Temple's inequality for the Bose–Hubbard model on a trigonal bipyramid

The bonds ⟨ij⟩ are 1–2, 1–3, 1–4, 1–5, 2–3, 2–4, 2–5, 3–4, 3–5. N bosons have H = −Σ t(bᵢ†bⱼ + bⱼ†bᵢ) + Σ U nᵢ(nᵢ − 1)/2. Enclose the lowest eigenvalue E₀ for
  (a) N = 3; t = 1; U = −2
  (b) N = 3; t = 2 on 1–2, 1–3, 2–3 and 1 elsewhere; U = 20

Bounds on energies and overlaps are rounded outwards (lower ones down, upper ones up). Percentages come from the rounded numbers as printed.

(a) Use the symmetric wavefunction ψ of the N positions, labelled by the sites' occupations. A hop from a site with n bosons then carries a factor n. No off-diagonal element is positive, so by Perron–Frobenius some ground state is nonnegative and has every symmetry. Up to the site permutations (1 2 3), (1 2) and (4 5), the amplitudes (with their weights) are ψ₁ on 30000 (3), ψ₂ on 21000 (18), ψ₃ on 20010 (18), ψ₄ on 11100 (6), ψ₅ on 11010 (36), ψ₆ on 10020 (18), ψ₇ on 10011 (18), ψ₈ on 00030 (2), ψ₉ on 00021 (6). The weight w counts the configurations that share an amplitude, times N!/Π nᵢ!. H is symmetric for the squared norm Σ wψ², and ⟨H⟩ = Σ wψ(Hψ)/Σ wψ². On the amplitudes, H acts as
  (Hψ)₁ = −6ψ₁ − 6ψ₂ − 6ψ₃
  (Hψ)₂ = −ψ₁ − 5ψ₂ − 2ψ₃ − 2ψ₄ − 4ψ₅
  (Hψ)₃ = −ψ₁ − 2ψ₂ − 2ψ₃ − 4ψ₅ − 2ψ₆ − 2ψ₇
  (Hψ)₄ = −6ψ₂ − 6ψ₅
  (Hψ)₅ = −2ψ₂ − 2ψ₃ − ψ₄ − 2ψ₅ − 2ψ₆ − 2ψ₇
  (Hψ)₆ = −2ψ₃ − 4ψ₅ − 4ψ₆ − ψ₈ − ψ₉
  (Hψ)₇ = −2ψ₃ − 4ψ₅ − 2ψ₇ − 2ψ₉
  (Hψ)₈ = −9ψ₆ − 6ψ₈
  (Hψ)₉ = −3ψ₆ − 6ψ₇ − 2ψ₉

Delete row and column 3. What is left maps (4, 3, 3, 2, 2, 2, 4, 2) to (−42, −33, −30, −21, −22, −16, −42, −22), so none of its levels is below the smallest entry-by-entry ratio of the second vector to the first (Barta). By interlacing, the second level of these equations is at least β = −11. Then ⟨(H − E₀)(H − β)⟩ ≥ 0 gives E₀ ≥ ⟨H⟩ − σ²/(β − ⟨H⟩), for a state of variance σ² with ⟨H⟩ < β (Temple), while E₀ ≤ ⟨H⟩.

ψ = (4, 2, 2, 2, 2, 2, 1, 2, 1) has Hψ = (−48, −30, −26, −24, −20, −23, −16, −30, −14), and
  ⟨ψ|ψ⟩ = 48 + 72 + 72 + 24 + 144 + 72 + 18 + 8 + 6 = 464
  ⟨ψ|Hψ⟩ = −576 − 1080 − 936 − 288 − 1440 − 828 − 288 − 120 − 84 = −5640
  ⟨Hψ|Hψ⟩ = 6912 + 16200 + 12168 + 3456 + 14400 + 9522 + 4608 + 1800 + 1176 = 70242
So ⟨H⟩ = −5640/464 = −705/58 ≤ −12.1551 and σ² = 70242/464 − (5640/464)² ≈ 3.6354. In terms of the three sums, Temple's bound is (β⟨ψ|Hψ⟩ − ⟨Hψ|Hψ⟩)/(β⟨ψ|ψ⟩ − ⟨ψ|Hψ⟩), so E₀ ≥ [−11·(−5640) − 70242]/[−11·464 + 5640] = −4101/268 ≥ −15.3023.

ψ = (10, 6, 5, 5, 4, 4, 3, 6, 3) has Hψ = (−126, −76, −62, −60, −49, −51, −38, −72, −36), and
  ⟨ψ|ψ⟩ = 300 + 648 + 450 + 150 + 576 + 288 + 162 + 72 + 54 = 2700
  ⟨ψ|Hψ⟩ = −3780 − 8208 − 5580 − 1800 − 7056 − 3672 − 2052 − 864 − 648 = −33660
  ⟨Hψ|Hψ⟩ = 47628 + 103968 + 69192 + 21600 + 86436 + 46818 + 25992 + 10368 + 7776 = 419778
So ⟨H⟩ = −33660/2700 = −187/15 ≤ −12.4666 and σ² = 419778/2700 − (33660/2700)² ≈ 0.0556. Then E₀ ≥ [−11·(−33660) − 419778]/[−11·2700 + 33660] = −2751/220 ≥ −12.5046. This state's squared overlap with the ground state is at least (β − ⟨H⟩)/(β − E₀) (Eckart), and so by the lower bound at least 0.974.

Hence −12.5046 ≤ E₀ ≤ −12.4666, a gap of 0.59% of the trial energy's depth below the best unsymmetrized configuration (at −6). Numerically (uncertified) E₀ ≈ −12.4712, so the lower bound has 88% of the slack.

(b) Now
  (Hψ)₁ = 60ψ₁ − 12ψ₂ − 6ψ₃
  (Hψ)₂ = −2ψ₁ + 14ψ₂ − 2ψ₃ − 4ψ₄ − 4ψ₅
  (Hψ)₃ = −ψ₁ − 2ψ₂ + 20ψ₃ − 8ψ₅ − 2ψ₆ − 2ψ₇
  (Hψ)₄ = −12ψ₂ − 6ψ₅
  (Hψ)₅ = −2ψ₂ − 4ψ₃ − ψ₄ − 4ψ₅ − 2ψ₆ − 2ψ₇
  (Hψ)₆ = −2ψ₃ − 4ψ₅ + 16ψ₆ − ψ₈ − ψ₉
  (Hψ)₇ = −2ψ₃ − 4ψ₅ − 4ψ₇ − 2ψ₉
  (Hψ)₈ = −9ψ₆ + 60ψ₈
  (Hψ)₉ = −3ψ₆ − 6ψ₇ + 20ψ₉

Delete row and column 5. What is left maps (1, 1, 1, 3, 1, 5, 1, 2) to (42, −2, 5, −12, 11, −26, 51, 7), so β = −26/5.

ψ = (0, 1, 1, 4, 3, 1, 3, 0, 1) has Hψ = (−18, −16, −14, −30, −30, 1, −28, −9, −1), and
  ⟨ψ|ψ⟩ = 18 + 18 + 96 + 324 + 18 + 162 + 6 = 642
  ⟨ψ|Hψ⟩ = −288 − 252 − 720 − 3240 + 18 − 1512 − 6 = −6000
  ⟨Hψ|Hψ⟩ = 972 + 4608 + 3528 + 5400 + 32400 + 18 + 14112 + 162 + 6 = 61206
So ⟨H⟩ = −6000/642 = −1000/107 ≤ −9.3457 and σ² = 61206/642 − (6000/642)² ≈ 7.9926. Then E₀ ≥ [−(26/5)·(−6000) − 61206]/[−(26/5)·642 + 6000] ≥ −11.2737.

ψ = (1, 4, 4, 11, 10, 2, 9, 0, 2) has Hψ = (−12, −38, −31, −108, −97, −18, −88, −18, −20), and
  ⟨ψ|ψ⟩ = 3 + 288 + 288 + 726 + 3600 + 72 + 1458 + 24 = 6459
  ⟨ψ|Hψ⟩ = −36 − 2736 − 2232 − 7128 − 34920 − 648 − 14256 − 240 = −62196
  ⟨Hψ|Hψ⟩ = 432 + 25992 + 17298 + 69984 + 338724 + 5832 + 139392 + 648 + 2400 = 600702
So ⟨H⟩ = −62196/6459 ≤ −9.6293 and σ² = 600702/6459 − (62196/6459)² ≈ 0.2779. Then E₀ ≥ [−(26/5)·(−62196) − 600702]/[−(26/5)·6459 + 62196] ≥ −9.6921. This state's squared overlap with the ground state is at least 0.986.

Hence −9.6921 ≤ E₀ ≤ −9.6293, a gap of 0.65% of the trial energy's depth below the best unsymmetrized configuration (at 0). Numerically E₀ ≈ −9.6371, so the lower bound has 88% of the slack.